Cutting planes from counting electrons and coupling spins: 6 electrons in 6 orbitals of GeC at 1.71 Å

GeC, with its nuclei 1.71 Å apart along z. We keep 6 electrons in 6 localized ROHF/def2-TZVP orbitals of the triplet, and freeze the other 32. Filled in the mean field: 1 = σ(Ge–C), 2 = πx(Ge–C). Half filled: 3 = sp(C), 4 = πy(Ge–C). Empty: 5 = πx*(Ge–C), 6 = σ*(Ge–C).

H = Σ h_pq E_pq + ½ Σ (pq|rs)(E_pq E_rs − δ_qr E_ps), where E_pq = a_p†a_q + b_p†b_q, and a and b annihilate up and down electrons. Our bounds are for this finite model, defined by these rounded integrals, with h_pq = h_qp, (pq|rs) = (qp|rs) = (rs|pq) and all others zero. All energies are in millihartree.
h11 = −3091, h22 = −2275, h33 = −2530, h44 = −2463, h55 = −1944, h66 = −1801, h13 = 22, h16 = 386, h25 = 465, h36 = −203
(11|11) = 586, (11|22) = 440, (11|33) = 483, (11|44) = 488, (11|55) = 397, (11|66) = 450, (22|22) = 388, (22|33) = 384, (22|44) = 381, (22|55) = 361, (22|66) = 363, (33|33) = 557, (33|44) = 439, (33|55) = 366, (33|66) = 371, (44|44) = 464, (44|55) = 353, (44|66) = 382, (55|55) = 366, (55|66) = 354, (66|66) = 408
(12|12) = 72, (13|13) = 81, (14|14) = 87, (15|15) = 35, (16|16) = 77, (23|23) = 19, (24|24) = 18, (25|25) = 104, (26|26) = 22, (34|34) = 28, (35|35) = 22, (36|36) = 39, (45|45) = 11, (46|46) = 22, (56|56) = 26
(11|13) = −45, (11|16) = −115, (11|25) = −115, (11|36) = 55, (22|13) = −14, (22|16) = −57, (22|25) = −68, (22|36) = 25, (33|13) = 56, (33|16) = −77, (33|25) = −126, (33|36) = 77, (44|13) = 1, (44|16) = −83, (44|25) = −95, (44|36) = 43, (55|13) = −7, (55|16) = −44, (55|25) = −43, (55|36) = 15, (66|13) = −53, (66|16) = −60, (66|25) = −39, (66|36) = 17
(12|15) = −41, (12|23) = 7, (12|26) = −5, (12|35) = −21, (12|56) = 34, (13|16) = 6, (13|25) = −35, (13|36) = 18, (14|34) = 16, (14|46) = −16, (15|23) = −14, (15|26) = 16, (15|35) = 17, (15|56) = −15, (16|25) = 64, (16|36) = −40, (23|26) = −4, (23|35) = −16, (23|56) = −3, (24|45) = −8, (25|36) = −45, (26|35) = −1, (26|56) = 2, (34|46) = −3, (35|56) = −6

How far can a lower bound on the energy E of the lowest triplet be raised by linear inequalities that can be derived by hand, with no new matrix conditions? The variational 2-RDM (two-electron reduced density matrix) lower bound, or bootstrap, is a semidefinite program. Its unknowns are the one- and two-body moments (expectation values), and it minimizes ⟨H⟩ under conditions that the true state meets. The moments that it finds, the minimizer, need not be those of any state. They can be taken real, and averaged over spin rotations and the changes of orbitals' signs that leave H unchanged. For an open shell, averaging over rotations makes the program smaller but the bound weaker. We start with the sum rules ⟨N⟩ = 6, ⟨E_pq N⟩ = 6⟨E_pq⟩ and ⟨S²⟩ = 2, and with ⟨O†O⟩ ≥ 0 for every O that removes two electrons (the P condition), adds two (Q) or moves one (G). At each step we try several further conditions, and keep the cheapest that gains at least three quarters as much as the best.

For orbital 1, say, n1 = E11, m1 = 2 − n1, q1 = n1 − 1, S1 is its spin, and z1, s1 and d1 project on zero, single and double occupation. A configuration lists the number of electrons in each orbital. The upper bound comes from a truncated configuration-interaction (CI) trial state, here CISD (up to two electrons moved from 221100), at −9501.865. Its main configurations, with their weights rounded down, are 221100 92.4%, 201120 3.5%, 211110 2.4%, 111111 0.58%, 210111 0.27%, 112110 0.23%. We build several such states with the help of full CI, which is affordable here, and pick one with a small error. Full CI also guides the search, by showing how much is left to gain. Numbers are computed in floating point unless they are called proved. Proved bounds are rounded outwards. Unproved energies and gains can be off by 1 in their last digit, as we round them so that they add up. Working uses the printed numbers, an expectation value given without working uses the unrounded moments, and a 0 may be a small number rounded.

Step 1. P, Q and G give −9515.222, which leaves a gap of 13.357. We show a few of the moments, rounded, in units of 10⁻³. We mostly pick ones that differ a lot from the trial state's, or that a test below depends on.
moment | meaning | trial state | minimizer
d5 | πx*(Ge–C) doubly occupied | 36 | 49
q3 | excess electrons in sp(C) | −1 | 37
z1 | σ(Ge–C) empty | 2 | 10
m2n5 | holes in πx(Ge–C) times electrons in πx*(Ge–C) | 179 | 223
S1·S2 | spin correlation of σ(Ge–C) and πx(Ge–C) | −4 | −5
S2·S4 | spin correlation of πx(Ge–C) and πy(Ge–C) | −1 | 24
E61² | a pair from σ(Ge–C) to σ*(Ge–C) | −73 | −128
Against the trial state, the minimizer changes the terms of H that move no electrons by +15.66. Among the others, it saves most on moving a pair from σ(Ge–C) to σ*(Ge–C) (−4.31), then two electrons from σ(Ge–C) and πx(Ge–C) to πx*(Ge–C) and σ*(Ge–C) (−3.89), then two electrons from πx(Ge–C) and sp(C) to πx*(Ge–C) and σ*(Ge–C) (−3.76).

To find the numbered tests, we scan thousands of simple inequalities at the minimizer, and pick a few that it breaks, favouring short ones with a large estimated gain.

(1) The spin of σ(Ge–C) can't pair fully with πx(Ge–C) and σ*(Ge–C) at once. They have spin j ≤ 1, and its product with a spin ½ is at least −(j + 1)/2. So S1·(S2 + S6) ≥ −s1.
⟨s1 + S1·S2 + S1·S6⟩ = 5 + (−5) + (−4) = −4, which is impossible. The trial state gives 3. Mixing in 4/7 ≈ 57% of the trial state would repair it, so alone it can close at most that much of the gap.

(2) X = m2 − n5, or 2 less the electrons in πx(Ge–C) and πx*(Ge–C), takes integer values, so X² ≥ X.
⟨X⟩ = ⟨m2 − n5⟩ = 158 − 115 = 43
⟨X²⟩ = ⟨m2 + n5 + 2 z2 + 2 d5 − 2 m2n5⟩ = 158 + 115 + 2(47) + 2(49) − 2(223) = 19
⟨½X(X − 1)⟩ = ½(19) − ½(43) = −12, which is impossible. The trial state gives 2.3. So alone it can close at most 12/14.3 ≈ 84% of the gap.

(3) An odd number of electrons in sp(C) leaves a net spin. With Y = q3 and T = S3 + 2 S5 + 2 S6, Y + 2Tz is odd, so its square is at least 1, and averaging over rotations gives 3Y² + 4T² ≥ 3.
⟨Y²⟩ = ⟨1 − s3⟩ = 1000 − 959 = 41
⟨T²⟩ = ⟨¾ s3 + 3 s5 + 3 s6 + 4 S3·S5 + 4 S3·S6 + 8 S5·S6⟩ = ¾(959) + 3(18) + 3(7) + 4(−23) + 4(−4) + 8(−6) ≈ 638
⟨3Y² + 4T² − 3⟩ = 3(41) + 4(638) − 3000 = −325, which is impossible. The trial state gives 262. So alone it can close at most 325/587 ≈ 55% of the gap.

A condition's cost is its number of Lagrange multipliers: one for an equation or inequality, and r(r + 1)/2 for each spin block with r rows, which makes 2034 for P, Q and G. Its gain is the rise in the bound when we add it and solve again.
condition | cost | gain
(1) alone | 1 | 0.203
(2) alone | 1 | 0.240
(3) alone | 1 | 0.380
(1), (2) and (3) | 3 | 0.710
(2) for every choice of orbitals | 15 | 0.240
(1) for every choice of orbitals | 60 | 0.441
(3) for every choice of orbitals | 60 | 0.418
We keep (1), (2) and (3), and the gap falls to 12.647.

Step 2. The unit is now 10⁻⁴.
moment | meaning | trial state | minimizer
d6 | σ*(Ge–C) doubly occupied | 24 | 101
q3 | excess electrons in sp(C) | −10 | 242
z1 | σ(Ge–C) empty | 18 | 91
E41² | a pair from σ(Ge–C) to πy(Ge–C) | 0 | −25
E61² | a pair from σ(Ge–C) to σ*(Ge–C) | −725 | −1274

(4) The spin of πx*(Ge–C) can couple to σ(Ge–C) only while that holds one electron, and S1·S5 is −¾ in a singlet and ¼ in a triplet. So S1·S5 ≤ ¼ s1.
⟨¼ s1 − S1·S5⟩ = ¼(71) − 36 = −18.25, which is impossible. The trial state gives 4.5. So alone it can close at most 18.25/22.75 ≈ 80% of the gap.

(5) An odd number of electrons in πy(Ge–C) leaves a net spin. With Y = q4 and T = 2 S1 − S4 + 2 S6, Y + 2Tz is odd, so 3Y² + 4T² ≥ 3.
⟨Y²⟩ = ⟨1 − s4⟩ = 10000 − 9977 = 23
⟨T²⟩ = ⟨3 s1 + ¾ s4 + 3 s6 − 4 S1·S4 + 8 S1·S6 − 4 S4·S6⟩ = 3(71) + ¾(9977) + 3(55) − 4(36) + 8(−37) − 4(25) ≈ 7321
⟨3Y² + 4T² − 3⟩ = 3(23) + 4(7321) − 30000 = −647, which is impossible. The trial state gives 1157. So alone it can close at most 647/1804 ≈ 36% of the gap.

(6) An orbital that is empty or doubly occupied acts as a spin ½ (Anderson's pseudospin), which adding a pair flips. W = ¼[(n1 − 1)(n4 − 1) − (E14² + E41²)] is a product of the pseudospins of σ(Ge–C) and πy(Ge–C). It is ¼ or −¾ if neither is singly occupied, and otherwise 0. So W ≤ ¼(1 − s4).
⟨¼(1 − s4) − W⟩ = ⟨¼ − ¼ q4 − ¼ s4 + ¼ m1q4 + ½ E41²⟩ = 2500 − ¼(3) − ¼(9977) + ¼(0) + ½(−25) = −7.5, which is impossible. The trial state gives 0.

condition | cost | gain
(4) alone | 1 | 0.131
(5) alone | 1 | 0.065
(6) alone | 1 | 0.040
(4) for every choice of orbitals | 30 | 0.451
(6) for every choice of orbitals | 30 | 0.067
(5) for every choice of orbitals | 60 | 0.065
We keep (4) for every choice of orbitals, and the gap falls to 12.196.

Step 3.
moment | meaning | trial state | minimizer
d6 | σ*(Ge–C) doubly occupied | 24 | 97
q3 | excess electrons in sp(C) | −10 | 280
s3 | sp(C) singly occupied | 9937 | 9702
m1n6 | holes in σ(Ge–C) times electrons in σ*(Ge–C) | 135 | 391
E61² | a pair from σ(Ge–C) to σ*(Ge–C) | −725 | −1216

(7) An odd number of electrons in σ(Ge–C), πx*(Ge–C) and σ*(Ge–C) leaves a net spin. With Y = m1 − n5 − n6 + 1 and T = S1 + S5 + S6, Y + 2Tz is odd, so 3Y² + 4T² ≥ 3.
⟨Y²⟩ = ⟨1 + 3 m1 − n5 − n6 + 2 z1 + 2 d5 + 2 d6 − 2 m1n5 − 2 m1n6 + 2 n5n6⟩ = 10000 + 3(249) − 1162 − 245 + 2(89) + 2(481) + 2(97) − 2(318) − 2(391) + 2(217) = 9690
⟨T²⟩ = ⟨¾ s1 + ¾ s5 + ¾ s6 + 2 S1·S5 + 2 S1·S6 + 2 S5·S6⟩ = ¾(71) + ¾(200) + ¾(50) + 2(18) + 2(−31) + 2(−46) ≈ 123
⟨3Y² + 4T² − 3⟩ = 3(9690) + 4(123) − 30000 = −438, which is impossible. The trial state gives 385. So alone it can close at most 438/823 ≈ 53% of the gap.

(8) W = 3 S5·S6 + 2 S1·S6 vanishes unless σ*(Ge–C) has an unpaired electron. If only orbital 5 has one too, W ≥ −9/4, and if only 1 has, W ≥ −3/2. If both have, W is 5/4 in the quartet and −5/4 ± ½√7 in the doublets. So, rounding down, W ≥ −(21/8) s6.
⟨(21/8) s6 + 3 S5·S6 + 2 S1·S6⟩ = (21/8)(50) + 3(−46) + 2(−31) ≈ −69, which is impossible. The trial state gives 93. So alone it can close at most 69/162 ≈ 43% of the gap.

(9) X = q3 + q4, the electrons in sp(C) and πy(Ge–C) less 2, takes integer values, so X² ≥ X.
⟨X⟩ = ⟨q3 + q4⟩ = 280 + 24 = 304
⟨X²⟩ = ⟨2 − s3 − s4 + 2 q3q4⟩ = 20000 − 9702 − 9956 + 2(−67) = 208
⟨½X(X − 1)⟩ = ½(208) − ½(304) = −48, which is impossible. The trial state gives 37. So alone it can close at most 48/85 ≈ 56% of the gap.

condition | cost | gain
(7) alone | 1 | 0.122
(8) alone | 1 | 0.072
(9) alone | 1 | 0.055
(5) alone | 1 | 0.000
(7), (8) and (9) | 3 | 0.200
(9) for every choice of orbitals | 15 | 0.055
(7) for every choice of orbitals | 20 | 0.143
(6) for every choice of orbitals | 30 | 0.090
(8) for every choice of orbitals | 120 | 0.072
We keep (7), (8) and (9), and the gap falls to 11.996.

In one more step we solve with 5 conditions, but the one that we would keep narrows the gap by under 1%. We stop without it.

Erdahl's T1 condition is ⟨O†O + OO†⟩ ≥ 0 for any sum O of products of three annihilators. The three-body terms cancel. T2 is like T1, but for products of a creator followed by two annihilators. T2′ extends T2 by letting each of its two squares add its own single annihilators, on any of the same orbitals, to O.
These three additions cost 36, and close 10% of the gap. Leaving out each addition in turn would lose 0.229, 0.594 and 0.200. For comparison, P, Q and G would leave 4.130 with all of T1 at a cost of 2695, or 1.540 with all of T2′ at a cost of 30201. On top of all of T2′, our inequalities would add next to nothing.

For the member of the multiplet with Sz = S, which S₊ annihilates, instead of the average over rotations, P, Q and G alone would cost 5772 and leave an energy gap of 3.612.

For the conditions that we kept, the Lagrange multipliers write H as a constant plus terms with nonnegative expectation values (a sum-of-squares certificate, too long to print). Rounding them and the trial state, checking in exact arithmetic and rounding the result outwards proves −9513.861 ≤ E ≤ −9501.864.
Evaluating the certificate in the trial state shows where the remaining gap is, rounded so as to add up: 1.401 in P, 1.331 in Q, 7.704 in G, 0.489 in (1), (2) and (3), 0.720 in (4) for every choice of orbitals and 0.351 in (7), (8) and (9). Full CI gives −9502.829, so 0.964 of the gap is the trial state's own error.